Temple's bound with a proved gap for a 16-site piece of the square lattice in the Hubbard model

The sites, with one orbital each, lie on a square grid:

     1   2   3   4
 5   6       7   8
 9  10  11  12  13
        14
        15  16

The 19 nearest-neighbour bonds are 1–2–3–4, 5–6, 7–8, 9–10–11–12–13, 14–15–16, 1–6, 3–7, 4–8, 5–9, 6–10, 7–12, 8–13 and 11–14. The Hamiltonian is H = −Σ tᵢⱼhᵢⱼ + U Σ nᵢ↑nᵢ↓, where hᵢⱼ = Σσ (c†ᵢσ cⱼσ + h.c.) hops along a bond. The hopping tᵢⱼ is 0.3 on the diagonals 1–5, 2–6, 2–7, 3–8, 4–7, 5–10, 6–9, 6–11, 7–11, 7–13, 8–12, 10–14, 12–14 and 14–16, and 1 on the other bonds, with U = 6.

With four electrons and total spin 0, this finite lattice model has 5,440 multiplets, with energies E₀ ≤ E₁ ≤ …. We bound E₀ from both sides, using only products of the Hamiltonian with vectors.

Bounds are rounded outwards: lower ones (including Temple's ρ) down, and upper ones (the mean energies) up. Differences and percentages come from the printed numbers.

Temple's inequality says that a state with mean energy m and variance σ² gives E₀ ≥ m − σ²/(ρ − m), provided that m < ρ ≤ E₁. It follows from ⟨(H − E₀)(H − ρ)⟩ ≥ 0. A Ritz value for E₁ is an upper bound, so it can't serve as ρ. But the repulsion is positive, so no level Eⱼ falls as U grows, and at U = 0 all are known. The one-electron levels are −3.18917, −2.64677, −1.98829, −1.41221, −0.91351, −0.68057, −0.02514, 0.39690, 0.45680, 0.79746, 0.91343, 1.15773, 1.48004, 1.68406, 1.89218 and 2.07704. Listing their occupations from the lowest up, the free singlets begin:

level | occupations | energy
E₀ | 22 | −11.67188
E₁ | 211 | −11.01340
E₂ | 121 | −10.47100
E₃ | 2101 | −10.43732
E₄ | 202 | −10.35492
E₅ | 21001 | −9.93862

The free E₁ gives ρ = −11.014, but at U = 6 the best trial state has m = −10.603385, which is above it. So start from E₂ ≥ −10.471 and raise U in steps, with the start and the steps planned from the numerical low spectrum up to the final U. Eⱼ ≥ x means that at most j levels lie below x, so finding i of them in a window under x leaves at most j − i below the window, there and at all larger U. Residuals verify each value to 10⁻⁴ (0.03 s in all, without the planning).

U | known | eigenvalues found below that | conclusion
2.9 | E₂ ≥ −10.471 | −10.4784 | E₁ ≥ −10.479

So ρ = −10.479 is valid at U = 6. The trial states are Lanczos vectors grown from the free ground singlet, which has Σ⟨nᵢ↑nᵢ↓⟩ = 0.0045 + 0.0018 + 0.0187 + 0.0119 + 0.0242 + 0.0583 + 0.0581 + 0.0441 + 0.0190 + 0.0529 + 0.0152 + 0.0206 + 0.0109 + 0.0022 + 0.0001 + 0.000008 ≈ 0.3425, and so m ≈ −11.67188 + 6×0.3425. The tridiagonal matrix begins with −9.62, 1.26, 6.88, 1.28, 1.00 on its diagonal and 3.17, 3.82, 8.82, 4.16 beside it. Lehmann's bound is Temple's for the vector of the same Krylov space that makes it highest. Widths are shares of the 0.987 that m gains in all.

Lanczos steps | m ≥ E₀ | σ² | ρ − m | Temple | width | Lehmann | width
0 | −9.616 | 10.1 | −0.863 | no bound | – | no bound | –
1 | −10.474 | 0.996 | −0.005 | no bound | – | no bound | –
2 | −10.535 | 0.289 | 0.056 | −15.7 | 523% | −14.7 | 422%
3 | −10.5758 | 0.0971 | 0.0968 | −11.58 | 102% | −11.30 | 73%
4 | −10.5863 | 0.0486 | 0.1073 | −11.04 | 46% | −10.86 | 28%
6 | −10.5960 | 0.0158 | 0.1170 | −10.74 | 15% | −10.657 | 6.2%
8 | −10.5998 | 0.00743 | 0.1208 | −10.662 | 6.3% | −10.623 | 2.4%
10 | −10.6017 | 0.00392 | 0.1227 | −10.634 | 3.3% | −10.6114 | 0.98%
12 | −10.6027 | 0.00211 | 0.1237 | −10.620 | 1.8% | −10.6075 | 0.49%
15 | −10.6032 | 0.000414 | 0.1242 | −10.6066 | 0.34% | −10.6045 | 0.13%
20 | −10.603385 | 0.000014 | 0.124385 | −10.60350 | 0.012% | −10.603443 | 0.0059%

Taking E₀ ≈ −10.603385, after six steps the upper bound is off by 0.0074 and Temple's by 0.14. The inequality allows the admixed states to sit at ρ, 0.124 above E₀, while their typical excitation energy σ²/(m − E₀) is 0.0158/0.0074 ≈ 2.1. The numerical E₁ ≈ −10.208 in place of ρ would narrow Temple's last bracket by a factor of 3.18. Temple's last bound is −10.60350, and Lehmann's best gives −10.603443 ≤ E₀ ≤ −10.603385. This singlet is nondegenerate, with the next at least 0.124385 higher.